Completing the square for HeH₅⁶⁺ as a pentagonal pyramid

Nuclei 1–5 (charge 1) are at height z = 0, 1.02 from the z axis, at azimuths 0°, 72°, …, 288°; nucleus 6 (charge 2) is at (0,0,1.44). They are held fixed. An electron in ℝ³, at distances r₁, …, r₆ from them, has H = −½Δ − 1/r₁ − … − 1/r₅ − 2/r₆ in atomic units. We bound its ground energy E from below by an inequality that holds point by point.

Bounds are rounded outwards (lower ones down, upper ones up). Gaps, and the percentages of them closed, come from the printed numbers.

For any real vector field F, ‖∇ψ + Fψ‖² ≥ 0 shows that E is at least the infimum of W = V + ½div F − ½|F|², V being H's potential. With unit vectors uᵢ pointing away from the nuclei, div uᵢ = 2/rᵢ. So F = u₁ + u₂ + u₃ + u₄ + u₅ + 2u₆ cancels V exactly, but reaches |F| = 7 far away and proves only E ≥ −24.5.

The point group C₅v makes the sites within {1–5} equivalent. The distances are
site | to 1 | to 2 | to 3 | to 4 | to 5 | to 6
1 | 0 | 1.20 | 1.94 | 1.94 | 1.20 | 1.76
6 | 1.76 | 1.76 | 1.76 | 1.76 | 1.76 | 0

Keep those cusps but let F = Σ fᵢuᵢ weaken with tᵢ = rᵢ/(rᵢ + 1.2). Then V + ½div F = Σ [(fᵢ − Zᵢ)/rᵢ + ½uᵢ·∇fᵢ], Zᵢ being the charges. Tuning the coefficients, and then searching among round ones nearby, gives
f₁ = 1 − 1.8t₁ − 3.9t₁² + 2.8t₁(t₂+t₅) − 0.7t₁(t₃+t₄) + 0.8t₁t₆,
f₆ = 2 − 2.8t₆ − 3.9t₆² + 1.2t₆(t₁+t₂+t₃+t₄+t₅),
and the others by symmetry. Far away every t is 1, so Σ fᵢ = 5×0.3 + 1.3 = 2.8 and W = −3.92. At some nearer points, in floating point, with W from the two rounded columns before it:
point | all tᵢ | all fᵢ | V + ½div F | ½F² | W
centroid | 0.47 0.47 0.47 0.47 0.47 0.50 | 0.41 0.41 0.41 0.41 0.41 1.02 | −5.165 | 0.152 | −5.317
midway 1–2 | 0.33 0.33 0.56 0.61 0.56 0.58 | 0.68 0.68 0.17 0.36 0.17 0.72 | −4.573 | 0.675 | −5.248
midway 1–6 | 0.42 0.50 0.58 0.58 0.50 0.42 | 0.54 0.30 0.23 0.23 0.30 1.43 | −4.639 | 0.506 | −5.145
midway 1–3 | 0.45 0.37 0.45 0.52 0.52 0.55 | 0.42 0.62 0.42 0.35 0.35 0.79 | −4.976 | 0.315 | −5.291
1.2 beyond 1, seen from the centroid | 0.50 0.64 0.72 0.72 0.64 0.70 | 0.69 0.19 0.25 0.25 0.19 0.84 | −2.053 | 2.615 | −4.668
At a nucleus W stays finite, but can depend on the direction of approach: −4.51 ± 0.44 at 1 and −4.36 ± 0.52 at 6. The lowest value that a search finds is −5.381, at the distances 2.0, 1.6, 1.6, 2.0, 2.2, 0.57 from the nuclei. Points prove nothing between them, so interval arithmetic covers space, up to symmetry, with about 40000 boxes, and proves W ≥ −5.39 in all of them and beyond. Hence E ≥ −5.39.

W is concave in the coefficients, so tuning them is a convex problem. The proved floors below come from unrounded coefficients, tuned with a penalty on their size and a margin far away to spare boxes; the last column is the optimum without those, on sample points and uncertified. If ten million boxes give no proof, the penalty is raised, and the table counts only the last try. Gaps are measured from the top of −5.1999 ≤ E ≤ −5.1948, which 18 Sturmian shells give in 3.1 s.
terms in fᵢ | coefficients | E ≥ | gap/(−E) | boxes | time | optimum
tᵢ | 2 | −7.81 | 50% | 2000 | 0.7 s | −7.78
up to tᵢ² | 4 | −7.43 | 43% | 2000 | 0.3 s | −7.34
up to tᵢ⁴ | 8 | −5.81 | 12% | 20000 | 0.6 s | −5.79
up to tᵢ², tᵢtⱼ | 8 | −5.35 | 3.0% | 100000 | 1.1 s | −5.34
up to tᵢ³, tᵢtⱼ | 10 | −5.297 | 2.0% | 400000 | 3.0 s | −5.295
up to tᵢ⁴, tᵢtⱼ, tᵢ²tⱼ, tᵢtⱼ² | 20 | −5.244 | 0.95% | 1000000 | 6.7 s | −5.243

From the optimum −7.34, two more powers of tᵢ close 72% of the gap, and the products tᵢtⱼ instead close 93%. In the second row, 76% of the optimum's Lagrange multipliers sit within 0.06 of {1–5}, where W swings over −6.39 ± 0.95 with the direction. With the products that swing is ± 0.40. Leaving out one product and its symmetric partners lowers the optimum −5.34 to −6.01 for t₁t₆ (1.76 apart), −5.41 for t₁t₂ (1.20 apart) and −5.38 for t₁t₃ (1.94 apart).